Exactly solvable pieces for the spin-1 Heisenberg model on a six-coordinated hexagonal net, J = (1, 1)

Spins 1 sit on an infinite six-coordinated hexagonal net. Its 3D cell has three sites (A1 to A3), and A1(1,1,0) is A1 shifted by (1,1,0) cells. Each cell's nine bonds form two symmetry classes:
class 1, J₁ = 1: A1–A1(1,1,0), A2–A2(0,1,0), A3–A3(1,0,0) (making chains)
class 2, J₂ = 1: A1–A2, A1–A2(1,0,0), A1–A3(0,0,−1), A1–A3(0,−1,−1), A2–A3, A2–A3(−1,−1,0) (making a connected net)
H = Σ J Sᵢ·Sⱼ counts each bond once, with ħ = 1. Bound the ground-state energy per site, e.

Decimal bounds are rounded outwards (lower ones down, upper ones up). Gaps and percentages come from the printed numbers.

Let cₖ be the mean of ⟨S·S⟩ over class k. The classes have 1 and 2 bonds per site, so e = c₁ + 2c₂. An operator inequality on a small piece, averaged over its symmetry copies, constrains c₁ and c₂ in any state. Minimizing e under such constraints gives a lower bound. A piece's sites are numbered as listed, and a sum of spins shares its letter with its quantum number.

Single bonds allow −2 ≤ c₁, c₂ ≤ 1, so e ≥ −6, with the optimum c = (−2, −2).

Stars.
(a) On the six-arm star {A1, A2, A2(1,0,0), A3(0,0,−1), A1(1,1,0), A1(−1,−1,0), A3(0,−1,−1)}, K = S₂+…+S₇ and T = S₁+K give S₁·K = (1/2)T(T+1) − (1/2)K(K+1) − 1, with minimum −7 at (K, T) = (6, 5) (next −6 at (5, 4), then −5 at (4, 3)). Its bonds 1–5, 1–6 (class 1) and 1–2, 1–3, 1–4, 1–7 (class 2) give 2c₁ + 4c₂ ≥ −7, which the last optimum's −12 violates.
By (a), e = (1/2)(2c₁ + 4c₂) ≥ −7/2, now at c = (−3/2, −1).

Complete multipartite pieces.
(b) On the square {A1, A2(0,−1,0), A2, A1(−1,−1,0)} (opposite corners first), K = S₁+S₂, L = S₃+S₄ and T = K+L give K·L = (1/2)T(T+1) − (1/2)L(L+1) − (1/2)K(K+1), with minimum −6 at (K, L, T) = (2, 2, 0) (next −5 at (2, 2, 1)). Its bonds 1–4, 2–3 (class 1) and 1–3, 2–4 (class 2) give 2c₁ + 2c₂ ≥ −6, which the last optimum's −5 satisfies.
They gain nothing, as c = (−3/2, −1) still satisfies the one inequality kept for these pieces.

Trial states give upper bounds.
Point the spins in a plane, with A1 at 0°, A2 at 120°, A3 at 240°, and turn them by 120°, 120° and 0° per cell along the three axes. Then c₁ = cos 120° and c₂ = cos 120°, so e ≤ −3/2 = −1.5.
Put A3 down and A1 and A2 up, reversing with each step along the first axis. Then 2 of 3 and 4 of 6 bonds are antiparallel, so c = (−1/3, −1/3) and e ≤ −1.
On each antiparallel bond, with i up and j down, now apply exp(−2iθ SˣᵢSʸⱼ), and write s = sin θ, u = cos θ. These gates commute, and a partner of spin S shortens a site's mean spin by u^(2S). Summing 2S over a site's partners gives m = 10 (A1, A3) and 4 (A2). With g = uᵐ⁻¹, a gated bond's ⟨S·S⟩ is multiplied by gᵢgⱼ + s(gᵢ + gⱼ), and any other's by u^(2S) for each partner that its ends don't share:
  c₁ = (1/3)u⁸ − (2/3)u¹⁸ − (4/3)su⁹
  c₂ = −(1/3)u¹² + (1/3)u¹⁴ − (1/3)u¹⁸ − (1/3)su³ − su⁹
At s = 0.17, c ≈ (−0.4142, −0.4673) and e ≤ −1.3488.

Each row keeps the pieces above it, except in the last column. Gaps run from the exact fractions above to the −3/2 of the coplanar state, relative to its magnitude.
pieces added | inequalities kept for these pieces (the strongest for each left side) | e ≥ | gap | e ≥ from these and single bonds
single bonds | 4 | −6.0000 | 300% | −6.0000
stars | 6 | −3.5000 | 133% | −3.5000
complete multipartite pieces | 1 | −3.5000 | 133% | −5.0000
The last column also rests on:
  for complete multipartite pieces, e = c₂ + (1/2)(2c₁ + 2c₂) ≥ −2 − 3 = −5
Of the inequalities kept in all rows together, five aren't printed above, as no bound in the table needs them.

So −3.5000 ≤ e ≤ −1.5000. With e ≤ −3/2, the inequalities above force c₂ ≤ 0.250.

Varying J₂ alone also uses:
  2c₁ ≥ −3, from equal weights on the two-arm star {A1, A1(1,1,0), A1(−1,−1,0)}
  4c₂ ≥ −5, from equal weights on the four-arm star {A1, A2, A2(1,0,0), A3(0,0,−1), A3(0,−1,−1)}
The bound is then a broken line:
J₂ | optimal c | e ≥
0 to 1 | (−3/2, −1) | −3/2 − 2J₂
1 to 2 | (−1, −5/4) | −1 − (5/2)J₂